Glauber dynamics of a lattice gas on the rectangular lattice

Every site of the rectangular lattice (each site has 2 horizontal bonds and 2 vertical bonds) has a particle (●) or none (○). A configuration's weight has a factor 2 per horizontal bond with both ends occupied and 1/3 per vertical bond with both ends occupied. At rate 1 each site is redrawn given the rest. Bound the generator's least nonzero decay rate Δ, for all large periodic systems whose sides are multiples of 6 cells.

All bounds and ranges are rounded outwards (lower limits down, upper ones up). The percentage width comes from the printed bounds.

Dobrushin's bound. A one-site difference between two coupled copies heals at rate 1. It spreads to a neighbour no faster than its influence, the total variation by which it changes that neighbour's law. So Δ ≥ 1 − Σ influence. Throughout, outside neighbours are treated as independent, even if shared or adjacent, which only adds cases. A site's law, as one neighbour (the partner) changes, with one row for each value of its odds:
other neighbours | odds ●:○ without the partner | P(●) if the partner is ●, ○ | influence
horizontal bond:
horizontal ●, vertical ●● | 2:9 | 4/13, 2/11 | 18/143
horizontal ●, vertical ●○ | 2:3 | 4/7, 2/5 | 6/35
horizontal ●, vertical ○○ | 2:1 | 4/5, 2/3 | 2/15
horizontal ○, vertical ●● | 1:9 | 2/11, 1/10 | 9/110
horizontal ○, vertical ●○ | 1:3 | 2/5, 1/4 | 3/20
horizontal ○, vertical ○○ | 1:1 | 2/3, 1/2 | 1/6
vertical bond:
horizontal ●●, vertical ● | 4:3 | 4/13, 4/7 | 24/91
horizontal ●●, vertical ○ | 4:1 | 4/7, 4/5 | 8/35
horizontal ●○, vertical ● | 2:3 | 2/11, 2/5 | 12/55
horizontal ●○, vertical ○ | 2:1 | 2/5, 2/3 | 4/15
horizontal ○○, vertical ● | 1:3 | 1/10, 1/4 | 3/20
horizontal ○○, vertical ○ | 1:1 | 1/4, 1/2 | 1/4
Here 1 − (2·6/35 + 2·4/15) gives Δ ≥ 13/105.

Pairs. Minus the generator is a sum H of projectors hₓ = 1 − (conditional average over site x), which commute unless adjacent, so H² ≥ H + Σ{h,h′} over bonds. Also {h,h′} ≥ −c(h + h′), with c the two sites' maximal correlation given the rest. The largest distinct values:
bond | their odds without each other | joint weights | c²
horizontal | 2:3, 2:3 | [[8,6], [6,9]] | 36²/(14·15·14·15) = 36/1225
vertical | 2:1, 2:1 | [[4,6], [6,3]] | 24²/(10·9·10·9) = 16/225
So the largest c on each bond equals the largest influence, and this gains nothing on Dobrushin.

The coefficient of h may depend on the other sites, which h leaves alone. An exact check shows {h,h′} + ah + a′h′ ≥ 0 with these a, listed by the site's odds without its partner, for partner ●, ○:
vertical bond: 4:3 → 0.29, 0.25; 4:1 → 0.22, 0.26; 2:3 → 0.3, 0.2; 2:1 → 0.29, 0.25; 1:3 → 0.25, 0.14; 1:1 → 0.33, 0.22
horizontal bond: 2:9 → 0.12, 0.14; 2:3 → 0.17, 0.19; 2:1 → 0.15, 0.15; 1:9 → 0.06, 0.15; 1:3 → 0.14, 0.17; 1:1 → 0.16, 0.19
Over its bonds, a site's a add up, for example, to 2·0.29 + 2·0.12 = 0.82 amid horizontal ●●, vertical ●●; 0.25 + 0.22 + 2·0.17 = 0.81 amid horizontal ●●, vertical ●○; 2·0.3 + 0.14 + 0.06 = 0.8 amid horizontal ●○, vertical ●●; 0.2 + 0.29 + 0.19 + 0.14 = 0.82 amid horizontal ●○, vertical ●○; 2·0.25 + 0.15 + 0.16 = 0.81 amid horizontal ●○, vertical ○○; 0.14 + 0.33 + 2·0.17 = 0.81 amid horizontal ○○, vertical ●○; 2·0.22 + 2·0.19 = 0.82 amid horizontal ○○, vertical ○○. The largest possible sum is 0.82, so Δ ≥ 0.18.

Clusters. A semidefinite program shares the products in H² among the bonds and the connected sets of k sites, so that each set's Σb{h,h′} + Σah is ≥ 0 for every boundary. Then Δ ≥ 1 − Σa, summed over the sets that contain a site.
k | shapes | boundary cases | Δ ≥ (each a constant) | Δ ≥ (each a depends on the neighbours) | unknowns in the latter | seconds
2 | 2 | 42 | 0.123 | 0.209 | 24 | 0.05
3 | 3 | 312 | 0.155 | 0.223 | 113 | 0.8
4 | 9 | 2428 | 0.182 | 0.232 | 359 | 53
Without the positive products of non-neighbours, k = 4 gives 0.228.

Upper bound. Δ ≤ ⟨H²⟩/⟨H⟩ for any test function. Take Σεₓuₓ, with u = 1, 0 on ●, ○ and ε changing sign across vertical bonds only. With dₓ = hₓuₓ, the ratio is 1 + 2Σ_bonds Re(ε*ε′)⟨dd′⟩/Σ_sites |ε|²⟨d²⟩. Each average lies between its extremes over all boundary conditions of a surrounding patch:
patch | ⟨d²⟩ | ⟨dd′⟩ horizontal | ⟨dd′⟩ vertical | Δ ≤
8 sites (0.03 s) | 0.164 to 0.216 | −0.0342 to −0.0197 | 0.038 to 0.0529 | 0.466
10 sites (0.04 s) | 0.171 to 0.212 | −0.0329 to −0.0212 | 0.0393 to 0.0516 | 0.430
14 sites (0.06 s) | 0.179 to 0.209 | −0.0313 to −0.0238 | 0.0413 to 0.0503 | 0.378
20 sites (2 s) | 0.187 to 0.207 | −0.0306 to −0.0253 | 0.0428 to 0.0486 | 0.343
Per cell, the last is 1 + (−2·0.0253 − 2·0.0428)/(0.207). So 0.232 ≤ Δ ≤ 0.343, a width of 32% of the upper bound.